A self-gravitating Bose mixture of 6 + 5 particles with masses 1 and 3

In the 3D continuum (ħ = 1), 6 bosons A of mass 1 and 5 bosons B of mass 3 attract through −g/r, with g = 1 for AA, 9 for BB and 3 for AB. Bound the lowest energy E at zero total momentum.

Final and intermediate bounds are rounded outwards (lower ones down, upper ones up). Gaps come from the printed bounds.

1. Sharing the kinetic energy. Give like pairs k = (pᵢ − pⱼ)/2, and unlike ones, with i in A, k = xpᵢ − ypⱼ, where x + y = 1. Each k is conjugate to its pair's separation, so if the kinetic energy is Σ ak², H is a sum of hydrogen atoms, each at least −g²/(4a). Let S and S′ be each species' sum of p², and ±Q its total momentum. Then Σ k² is (6S − Q²)/4 over AA, (5S′ − Q²)/4 over BB, and 5x²S + 6y²S′ + 2xyQ² over AB. Matching the kinetic energy fixes the three a. The best x below comes from a scan.
x = 3/4: (2/21)(6S − Q²)/4 + (2/21)(5S′ − Q²)/4 + (8/63)(45S/16 + 3S′/8 + 3Q²/8) = S/2 + S′/6,
so E ≥ −(15·1²/(2/21) + 10·9²/(2/21) + 30·3²/(8/63))/4 = −43155/16 ≥ −2698.
x = 5/6: (86/2883)(6S − Q²)/4 + (334/2883)(5S′ − Q²)/4 + (126/961)(125S/36 + S′/6 + 5Q²/18) = S/2 + S′/6,
so E ≥ −(15·1²/(86/2883) + 10·9²/(334/2883) + 30·3²/(126/961))/4 ≥ −2389.

2. Local energy. For ψ > 0, E is at least the least Hψ/ψ (Barta). Take a product of e^(−cr) over pairs, with c = μg and μ the reduced mass. Every 1/r cancels, each pair leaves −c²/(2μ), and each angle leaves −w cos θ, with w the product of the corner's two c over its mass. Maximize each triangle's three angles together. With unit vectors eᵢ along the opposite sides, taken round the triangle, Σ wᵢ cos θᵢ = w₁w₂w₃(Σ 1/wᵢ² − |Σ eᵢ/wᵢ|²)/2. Drop the square, unless one 1/w outweighs the other two: then the maximum is on a line, the two larger w less the smallest. Here c = 1/2 for AA, 27/2 for BB and 9/4 for AB, and the pairs leave −15·(1/4) − 10·(243/4) − 30·(27/8) = −1425/2.
20 triangles AAA: w = 1/4, 1/4, 1/4 give at most 3·(1/4)/2 = 0.375
75 triangles AAB: w = 9/8, 9/8, 27/16 give at most ((27/16)·(9/8)/(9/8) + (27/16)·(9/8)/(9/8) + (9/8)·(9/8)/(27/16))/2 ≤ 2.063
60 triangles ABB: w = 81/16, 81/8, 81/8 give at most 81/8 + 81/8 − 81/16 ≤ 15.19
Ten triangles BBB: w = 243/4, 243/4, 243/4 give at most 3·(243/4)/2 ≤ 91.13
So E ≥ −1425/2 − 20·0.375 − 75·2.063 − 60·15.19 − 10·91.13 ≥ −2698.

3. Product states. Any state bounds E from above, by −V²/(4T) after the best dilation, where V is its attraction and T its kinetic energy less the centre of mass's. N particles of mass m add N(1/m − 1/21)⟨p²⟩/2 to T. Clouds from e^(−ar) and e^(−br) have ⟨1/r₁₂⟩ = ab(a² + 3ab + b²)/(a + b)³, which is 5a/8 at a = b. For e^(−ar²/2) and e^(−br²/2) it's 2√(ab/(π(a + b))). T is 20/7 of an A's ⟨p²⟩ plus 5/7 of a B's.
With A in e^(−r) and B in e^(−3r), T = 20/7 + (5/7)·9 = 65/7 and V = 15·5·1/8 + 90·5·3/8 + 90·3·(1² + 3·3 + 3²)/4³ ≥ 258.28. So E ≤ −258.28²/(4·(65/7)) ≤ −1795.
With A in e^(−r²/2) and B in e^(−9r²/2), T = 1.5·(20/7 + (5/7)·9) = 195/14 and V = (2/√π)(15·√(1/2) + 90·√(9/2) + 90·√0.9) ≥ 323.73. So E ≤ −323.73²/(4·(195/14)) ≤ −1881.

Result: −2389 ≤ E ≤ −1881. Relative to the trial state's total binding, 1881, the gaps are 43.4% (shared kinetic energy at x = 3/4), 27.0% (shared kinetic energy at x = 5/6) and 43.4% (local energy). Alone, each species' energy is at least −N²(N − 1)mg²/16 (Hall–Post), or −45/4 − 6075/4 in all, so mixing gains at least 351.

Second case. 6 bosons A of mass 1 and 5 bosons B of mass 3 attract through −g/r, with g = 1 for AA, 1 for BB and 1 for AB.

1. Sharing the kinetic energy.
x = 3/4: (2/21)(6S − Q²)/4 + (2/21)(5S′ − Q²)/4 + (8/63)(45S/16 + 3S′/8 + 3Q²/8) = S/2 + S′/6,
so E ≥ −(15·1²/(2/21) + 10·1²/(2/21) + 30·1²/(8/63))/4 = −1995/16 ≥ −124.7.
x = 0.7: (1094/8427)(6S − Q²)/4 + (670/8427)(5S′ − Q²)/4 + (350/2809)(2.45S + 0.54S′ + 0.42Q²) = S/2 + S′/6,
so E ≥ −(15·1²/(1094/8427) + 10·1²/(670/8427) + 30·1²/(350/2809))/4 ≥ −120.6.

2. Local energy. Here c = 1/2 for AA, 3/2 for BB and 3/4 for AB, and the pairs leave −15·(1/4) − 10·(3/4) − 30·(3/8) = −45/2.
20 triangles AAA: w = 1/4, 1/4, 1/4 give at most 3·(1/4)/2 = 0.375
75 triangles AAB: w = 3/8, 3/8, 3/16 give at most 3/8 + 3/8 − 3/16 = 0.5625
60 triangles ABB: w = 9/16, 3/8, 3/8 give at most ((9/16)·(3/8)/(3/8) + (9/16)·(3/8)/(3/8) + (3/8)·(3/8)/(9/16))/2 = 0.6875
Ten triangles BBB: w = 3/4, 3/4, 3/4 give at most 3·(3/4)/2 = 1.125
So E ≥ −45/2 − 20·0.375 − 75·0.5625 − 60·0.6875 − 10·1.125 = −1995/16 ≥ −124.7.

3. Product states. T is 20/7 of an A's ⟨p²⟩ plus 5/7 of a B's.
With A in e^(−3r) and B in e^(−5r), T = (20/7)·9 + (5/7)·25 = 305/7 and V = 15·5·3/8 + 10·5·5/8 + 30·3·5·(3² + 3·3·5 + 5²)/8³ ≥ 128.80. So E ≤ −128.80²/(4·(305/7)) ≤ −95.1.
With A in e^(−r²) and B in e^(−5r²/2), T = 1.5·((20/7)·2 + (5/7)·5) = 195/14 and V = (2/√π)(15·√1 + 10·√(5/2) + 30·√(10/7)) ≥ 75.227. So E ≤ −75.227²/(4·(195/14)) ≤ −101.5.

Result: −120.6 ≤ E ≤ −101.5. Relative to the trial state's total binding, 101.5, the gaps are 22.9% (shared kinetic energy at x = 3/4), 18.8% (shared kinetic energy at x = 0.7) and 22.9% (local energy). Alone, each species' energy is at least −N²(N − 1)mg²/16 (Hall–Post), or −45/4 − 75/4 in all, so mixing gains at least 71.5.

Third case. 6 bosons A of mass 1 and 5 bosons B of mass 3 attract through −g/r, with g = 1 for AA, 2 for BB and 3 for AB.

1. Sharing the kinetic energy.
x = 3/4: (2/21)(6S − Q²)/4 + (2/21)(5S′ − Q²)/4 + (8/63)(45S/16 + 3S′/8 + 3Q²/8) = S/2 + S′/6,
so E ≥ −(15·1²/(2/21) + 10·2²/(2/21) + 30·3²/(8/63))/4 = −10815/16 ≥ −676.0.
x = 0.77: (66014/820587)(6S − Q²)/4 + (82750/820587)(5S′ − Q²)/4 + (35000/273529)(2.9645S + 0.3174S′ + 0.3542Q²) = S/2 + S′/6,
so E ≥ −(15·1²/(66014/820587) + 10·2²/(82750/820587) + 30·3²/(35000/273529))/4 ≥ −673.3.

2. Local energy. Here c = 1/2 for AA, 3 for BB and 9/4 for AB, and the pairs leave −15·(1/4) − 10·3 − 30·(27/8) = −135.
20 triangles AAA: w = 1/4, 1/4, 1/4 give at most 3·(1/4)/2 = 0.375
75 triangles AAB: w = 9/8, 9/8, 27/16 give at most ((27/16)·(9/8)/(9/8) + (27/16)·(9/8)/(9/8) + (9/8)·(9/8)/(27/16))/2 ≤ 2.063
60 triangles ABB: w = 81/16, 9/4, 9/4 give at most ((81/16)·(9/4)/(9/4) + (81/16)·(9/4)/(9/4) + (9/4)·(9/4)/(81/16))/2 ≤ 5.563
Ten triangles BBB: w = 3, 3, 3 give at most 3·3/2 = 4.5
So E ≥ −135 − 20·0.375 − 75·2.063 − 60·5.563 − 10·4.5 ≥ −676.1.

3. Product states. T is 20/7 of an A's ⟨p²⟩ plus 5/7 of a B's.
With A in e^(−4r) and B in e^(−7r), T = (20/7)·16 + (5/7)·49 = 565/7 and V = 15·5·4/8 + 20·5·7/8 + 90·4·7·(4² + 3·4·7 + 7²)/11³ ≥ 407.10. So E ≤ −407.10²/(4·(565/7)) ≤ −513.3.
With A in e^(−3r²/2) and B in e^(−4r²), T = 1.5·((20/7)·3 + (5/7)·8) = 150/7 and V = (2/√π)(15·√(3/2) + 20·√4 + 90·√(24/11)) ≥ 215.87. So E ≤ −215.87²/(4·(150/7)) ≤ −543.6.

Result: −673.3 ≤ E ≤ −543.6. Relative to the trial state's total binding, 543.6, the gaps are 24.4% (shared kinetic energy at x = 3/4), 23.9% (shared kinetic energy at x = 0.77) and 24.4% (local energy). Alone, each species' energy is at least −N²(N − 1)mg²/16 (Hall–Post), or −45/4 − 75 in all, so mixing gains at least 457.3.